Elementary eigenfunctions of NH⁷⁺ at E = −2

An electron in ℝ³ has H = −½Δ − 7/r_A − 1/r_B in atomic units, with A and B fixed R apart. In ξ = (r_A+r_B)/R and η = (r_B−r_A)/R, some eigenfunctions are an exponential times a polynomial. At which distances does that happen for axial angular momentum 1 and energy −2? Which levels are these, and what bounds follow at other R?

Bounds are rounded outwards (lower ones down, upper ones up). Slacks come from the printed bounds.

Put p = R and ψ = (x+iy)f(ξ)g(η), with AB along z. Then 2r_Ar_B(H + 2) acts on fg as X + Y, where
X = −(ξ²−1)∂² − 4ξ∂ + p²(ξ²−1) − 8pξ and Y = −(1−η²)∂² + 4η∂ + p²(1−η²) − 6pη,
the last coefficients being R times the charges' sum 8 and difference 6. A solution needs Xf = αf and Yg = −αg. With s = ξ − 1, X acts as follows on the powers of s that multiply e^(−ps):
1 → −4p − 4ps,
s → −4 − 4s − 2ps²,
s² → −12s + (4p − 10)s².
So it keeps polynomials of degree 2. In w = −η − 1, −Y has the same form, and keeps those of degree 1:
1 → −2p − 2pw,
w → −4 + (2p − 4)w.

The leading minors of α minus the first tridiagonal matrix are
α + 4p,
α² + 4pα + 4α,
α³ + 14α² − 16p²α + 40α − 96p².
The leading minors of α minus the second tridiagonal matrix are
α + 2p,
α² + 4α − 4p².
Eliminating α, the two determinants share a root, for p ≠ 0, exactly when 9p² − 7 = 0. That has one positive root. The zeros of f on ξ > 1 and of g on |η| < 1 then say which level it is, by Sturm's theorem, and it is named after its united-atom limit.

p ≈ 0.8819, R₀ in [0.88191, 0.88192], α ≈ −4.67: f ≈ (ξ+0.45)(ξ−3.48)e^(−pξ) has one node and g ≈ (η−0.38)e^(pη) has one node, so this is 4dπ.

By the virial theorem the product RE falls along a level as R grows. So (−2)R₀/R is a lower bound at every R < R₀, and an upper bound at every R > R₀. Here it is beside enclosures from long Laguerre and Legendre series with proved tails, the slack being its distance from their nearer end:
level | R | bound | enclosure | slack/(−E)
4dπ | 0.8 | E ≥ −2.205 | [−2.005, −2.004] | 10%
4dπ | 0.9 | E ≤ −1.959 | [−1.999, −1.998] | 2.0%